Order of two Bloch levels at K in a hexagonal lattice with space group P6₃/mmc

A particle in the infinite continuum has H = −∇² + V, with

V = 0.4 C₁ − 0.5 C₂
C₁ = [sin x − sin y − sin(x − y)] sin z
C₂ = cos 2z

The coordinates are the phases bᵢ·r of the cell's reciprocal basis, so ∇² = ∂x² + ∂x∂y + ∂y² + 1.5∂z², with energies in units of ħ²b₁²/2m. Reciprocal vectors G = (h, j, l) have integer entries, and |G|² = h² + hj + j² + 1.5l².

At Bloch vectors ±k, with k = (1/3, 1/3, 0), sector A is even under (x, y, z) → (x, y, −z + π), and odd under (−x, −x + y, z + π) and (x, x − y, z). Sector B is even under (−x, −x + y, z + π), (−x + y, y, z) and (x, y, −z + π). Bound their lowest levels, E_A and E_B, and Δ = E_B − E_A.

Bounds are rounded outwards (lower ones down, upper ones up). Percentages, and bounds on Δ for this V, come from the printed numbers.

Term by term V ≥ −(0.4×3 + 0.5×1) = −1.7, and subdividing the cell proves V ≥ v = −0.771.

Sector A has symmetrized waves of kinetic energy 1/3, 4/3, 11/6, …, of which 13 are needed.

function | kinetic energy t | mean square
f₁ = cos(2x/3 − y/3) − cos(x/3 + y/3) | 1/3 | 1
f₂ = cos(4x/3 − 2y/3) − cos(2x/3 + 2y/3) | 4/3 | 1
f₃ = sin(2x/3 − y/3) sin z − sin(x/3 + y/3) sin z | 11/6 | 1/2
f₄ = sin(x/3 − 2y/3) sin z | 11/6 | 1/4
f₅ = cos(4x/3 − 5y/3) − cos(x/3 − 5y/3) | 7/3 | 1
f₆ = sin(4x/3 − 2y/3) sin z − sin(2x/3 + 2y/3) sin z | 17/6 | 1/2
f₇ = sin(2x/3 − 4y/3) sin z | 17/6 | 1/4
f₈ = sin(5x/3 − y/3) sin z − sin(4x/3 + y/3) sin z | 23/6 | 1/2
f₉ = sin(5x/3 − 4y/3) sin z − sin(x/3 + 4y/3) sin z | 23/6 | 1/2
f₁₀ = cos(2x/3 − y/3) cos 2z − cos(x/3 + y/3) cos 2z | 19/3 | 1/2
f₁₁ = cos(4x/3 − 2y/3) cos 2z − cos(2x/3 + 2y/3) cos 2z | 22/3 | 1/2
f₁₂ = cos(4x/3 − 5y/3) cos 2z − cos(x/3 − 5y/3) cos 2z | 25/3 | 1/2
f₁₃ = sin(x/3 − 2y/3) sin 3z | 83/6 | 1/4

C₁f₁ = −(1/2) f₃ − f₄ + (1/2) f₆ + f₇ + (1/2) f₈ − (1/2) f₉
C₂f₁ = f₁₀
Vf₁ = −0.2 f₃ − 0.4 f₄ + 0.2 f₆ + 0.4 f₇ + 0.2 f₈ − 0.2 f₉ − 0.5 f₁₀
C₁f₄ = −(1/4) f₁ − (1/4) f₂ + (1/4) f₅ + (1/4) f₁₀ + (1/4) f₁₁ − (1/4) f₁₂
C₂f₄ = −(1/2) f₄ + (1/2) f₁₃
Vf₄ = −0.1 f₁ − 0.1 f₂ + 0.25 f₄ + 0.1 f₅ + 0.1 f₁₀ + 0.1 f₁₁ − 0.1 f₁₂ − 0.25 f₁₃

So f₁ has energy θ = 1/3, and squared couplings (after normalization) w₃ = 0.2²/2 = 0.02, w₄ = 0.4²/4 = 0.04, w₆ = 0.2²/2 = 0.02, w₇ = 0.4²/4 = 0.04, w₈ = 0.2²/2 = 0.02, w₉ = 0.2²/2 = 0.02 and w₁₀ = 0.5²/2 = 0.125. Orthogonal to f₁ and f₄, H ≥ t + v ≥ 4/3 − 0.771 = 1687/3000. So E = 0.218 is a lower bound if the Schur complement of H − E on f₁ and f₄ is nonnegative. Each other function lowers that by at most the product of its couplings over t + v − E, which leaves [[a, b], [b, c]], with
a = 173/1500 − 0.02/(2533/3000) − 0.06/(5533/3000) − 0.04/(8533/3000) − 0.125/(16033/3000) ≥ 0.0216
c = 1399/3000 − 0.01/(1033/3000) − 0.01/(4033/3000) − 0.005/(16033/3000) − 0.005/(19033/3000) − 0.005/(22033/3000) − 0.015625/(38533/3000) ≥ 0.4262
|b| = |−0.1 + 0.025/(16033/3000)| ≤ 0.0954
As a > 0 and ac ≥ b², E_A ≥ 0.218. From above, f₁ + u f₄ has energy (1/3 − 0.2 u + (25/48) u²)/(1 + 0.25 u²), and u = 0.23 gives E_A ≤ 0.311.

Sector B starts at t = 1/3, 4/3, 7/3, …, of which five are needed.

function | t | mean square
g₁ = cos(2x/3 − y/3) + cos(x/3 − 2y/3) + cos(x/3 + y/3) | 1/3 | 3/2
g₂ = [sin(5x/3 − 4y/3) − sin(5x/3 − y/3) + sin(4x/3 − 5y/3) − sin(4x/3 + y/3) − sin(x/3 − 5y/3) + sin(x/3 + 4y/3)] sin z | 23/6 | 3/2
g₃ = [cos(2x/3 − y/3) + cos(x/3 − 2y/3) + cos(x/3 + y/3)] cos 2z | 19/3 | 3/4
g₄ = [sin(5x/3 − 4y/3) − sin(5x/3 − y/3) + sin(4x/3 − 5y/3) − sin(4x/3 + y/3) − sin(x/3 − 5y/3) + sin(x/3 + 4y/3)] sin 3z | 95/6 | 3/2
g₅ = [cos(2x/3 − y/3) + cos(x/3 − 2y/3) + cos(x/3 + y/3)] cos 4z | 73/3 | 3/4

C₁g₁ = −(1/2) g₂
C₂g₁ = g₃
Vg₁ = −0.2 g₂ − 0.5 g₃
C₁g₃ = (1/4) g₂ − (1/4) g₄
C₂g₃ = (1/2) g₁ + (1/2) g₅
Vg₃ = −0.25 g₁ + 0.1 g₂ − 0.1 g₄ − 0.25 g₅

Here θ = 1/3, and w₂ = 0.2² = 0.04 and w₃ = 0.5²/2 = 0.125. Keeping g₁ and g₃, with E = 0.2992 below 4/3 − 0.771:
a = 64/1875 − 0.04/(41447/15000) ≥ 0.01965
c = 5657/1875 − 0.01/(41447/15000) − 0.01/(221447/15000) − 0.03125/(348947/15000) ≥ 3.01142
|b| = |−0.25 + 0.02/(41447/15000)| ≤ 0.24277
As a > 0 and ac ≥ b², E_B ≥ 0.2992. From above, g₁ + u g₃ has energy (1/3 − 0.5 u + (19/6) u²)/(1 + 0.5 u²), and u = 0.083 gives E_B ≤ 0.3126.

So far −0.0118 ≤ Δ ≤ 0.0946, which leaves the order open. Now let P project on a sector's n functions of least kinetic energy, listed above or not. Ritz's upper bound ignores the rest. Schur's lower bound keeps the couplings to them, but lowers V to −0.771 among them. Aronszajn's lowers W = V + 0.771 ≥ 0 to WP(PWP)⁻¹PW, and also bounds the second level, which Temple's inequality needs.

sector | n | Ritz (upper) | Schur | Aronszajn | Temple | (upper − best lower)/splitting | time
A | 1 | 0.34 | 0.19 | 0.21 | −0.92 | 250% | 15 ms
A | 4 | 0.299 | 0.231 | 0.237 | 0.071 | 119% | 15 ms
A | 9 | 0.277 | 0.243 | 0.245 | 0.129 | 62% | 16 ms
A | 23 | 0.25098 | 0.25060 | 0.25061 | 0.24666 | 0.71% | 19 ms
A | 51 | 0.25086 | 0.25062 | 0.25063 | 0.24767 | 0.44% | 61 ms
A | 113 | 0.2506448 | 0.2506389 | 0.2506389 | 0.2505057 | 0.011% | 0.2 s
A | 253 | 0.25063915 | 0.25063911 | 0.25063911 | 0.25063795 | 7.7×10⁻⁵% | 0.4 s
B | 1 | 0.334 | 0.295 | 0.296 | −0.388 | 73% | 22 ms
B | 3 | 0.334 | 0.294 | 0.297 | 0.159 | 71% | 15 ms
B | 7 | 0.323 | 0.299 | 0.300 | 0.198 | 44% | 17 ms
B | 16 | 0.302700 | 0.302654 | 0.302655 | 0.301987 | 0.087% | 30 ms
B | 36 | 0.3026657 | 0.3026570 | 0.3026570 | 0.3024632 | 0.017% | 25 ms
B | 81 | 0.30265732 | 0.30265731 | 0.30265731 | 0.30265712 | 1.9×10⁻⁵% | 48 ms

Hence 0.05201816 ≤ Δ ≤ 0.05201821, and A is lower. Among all the levels at this k (uncertified), E_A is shared by bands 1 and 2 and E_B is band 3.

First-order perturbation theory gives Δ = 0, missing the splitting. Second order gives 1/3 − 0.06/1.5 − 0.06/2.5 − 0.04/3.5 − 0.125/6 ≈ 0.2371 for A, which is provably too low, by about 26% of |Δ|. For B it gives 1/3 − 0.04/3.5 − 0.125/6 ≈ 0.3011, which is provably too low, by about 3.0% of |Δ|.

By Hellmann–Feynman, ⟨C⟩ is a level's slope in that term's amplitude. Every term has mean 0 in f₁ and g₁. The means in the converged states are uncertified, and the last column is proved.

term | mean in state A | in state B | Δ without the term
C₁ | −0.31 | −0.05 | [−0.000001, 0.000001]
C₂ | 0.06 | 0.08 | [0.0649, 0.0650]